Stark shift of acetone oxime at 10 kV/cm

Treat acetone oxime (SMILES CC(C)=NO), with the dihedral C–N–O–H near 180°, as a rigid rotor with principal axes a, b and c, ignoring nuclear spin and any torsion or inversion (whose tunnelling can average away a component of a real dipole). Its calculated dipole (B3LYP/def2-SVPD) is 0.68 D along the a axis and 0.55 D along the b axis. With no angular momentum about the field, a state is a function of the field's direction n = (x, y, z) in the frame (a, b, c). In GHz, with its rounded rotational constants, a coupling of 0.5034 per D·kV/cm and L = −i n×∇ on the unit sphere,

H = 8.63 L_x² + 4.12 L_y² + 2.89 L_z² − 3.42x − 2.77y.

Bound its lowest eigenvalue E, and how well 10 kV/cm orients the dipole. All claims are about this model, not about experiment.

Bounds, including derived ones and any figure marked "at least", are rounded outwards (lower ones down, upper ones up), and the field term's minimum is rounded down. Gaps and percentages come from the printed bounds.

The field term alone gives E ≥ −4.40106. To use the kinetic energy, take Barta's bound E ≥ min Hψ/ψ with ψ = exp(k·n). The linear part of this local energy is (7.01k_x − 3.42)x + (11.52k_y − 2.77)y, when k_z = 0, and the rest is −8.63(n×k)_x² − 4.12(n×k)_y² − 2.89(n×k)_z². Cancelling the linear part, with k ≈ (0.488, 0.24, 0), proves E ≥ −1.480. The better choice k = (0.38, 0.2, 0) has

Hψ/ψ ≈ −0.7562x − 0.466y − 0.1156x² + 0.4393xy − 0.4173y² − 0.9401z².

Add 0.941(x² + y² + z² − 1), which is zero, and complete the squares:

0.8254(x + 0.2661y − 0.4581)² + 0.4652(y − 0.2846)² + 0.000872z² − 1.1519.

Done in exact fractions, this gives E ≥ −1.152.

From above, k = (0.45, 0.23, 0) has |⟨n⟩| = coth 2|k| − 1/(2|k|) = 0.315994, with |k| = 0.505371, and energy (0.315994/0.505371)(3.505·0.45² + 5.76·0.23² − 3.42·0.45 − 2.77·0.23). Hence E ≤ −0.7263.

For a convergent ladder, keep the spherical harmonics up to J, and within the rest replace the field term by its minimum, about −4.40106. That lowers H and leaves only shell J + 1 coupled; higher shells lie above 2.89(J + 2)(J + 3) − 4.40106. At J = 0 the coupled levels solve E = −3.42²/[3(2.609 − E)] − 2.77²/[3(7.119 − E)], the rest of shell 1 lies at 8.349, and the bound is the least of all these.

J | lower | Ritz (upper) | gap/|E| | time
0 | −1.4 | 0 | 192% | 8 ms
1 | −0.734 | −0.713 | 2.9% | 5 ms
2 | −0.729899 | −0.729821 | 0.011% | 7 ms
3 | −0.72989158 | −0.72989147 | 1.5×10⁻⁵% | 7 ms
4 | −0.72989157 | −0.72989156 | 1.4×10⁻⁶% | 8 ms

So the exponentials miss E by 58% from below and 0.49% from above, and the ladder passes them at J = 1 and J = 2. Second-order perturbation theory, −(3.42²/7.01 + 2.77²/11.52)/3 = −0.7782, is too low by at least 0.048. Harmonic libration about the field, with quanta 5.044 and 7.210, gives half their sum less 4.40106, or 1.7259, too high by at least 2.4. Taken alone, the dipole along a gives [−0.52747, −0.52746] and the dipole along b gives [−0.21910, −0.21909]; their sum is too low by at least 0.016.

E is concave in the field, and its slope against the relative field is −√(3.42² + 2.77²)⟨cos⟩, for the angle between dipole and field. At 9.9 and 10.1 kV/cm it is at least −0.71619 and −0.74371, against at most −0.72989 midway. So (−0.71619 + 0.72989)/0.01 ≤ √(3.42² + 2.77²)⟨cos⟩ ≤ (−0.72989 + 0.74371)/0.01, and for acetone oxime ⟨cos⟩ lies in [0.3112, 0.3141]. The last Ritz state has ⟨n⟩ = (0.285, 0.145, 0), uncertified, for a dipole along (0.777, 0.629, 0). The next eigenvalue of this H, 7.01 above E without a field, lies in [7.190549, 7.190550] by the last row's matrices, which is 7.92044 to 7.92045 above it.

Gaps and ratios use the printed bounds unless stated. Intermediate decimals and uncertified values are each rounded from full precision, but the libration estimate uses the printed ones. The comparisons with E use the table's best bounds, which are tighter than the worked exponentials'.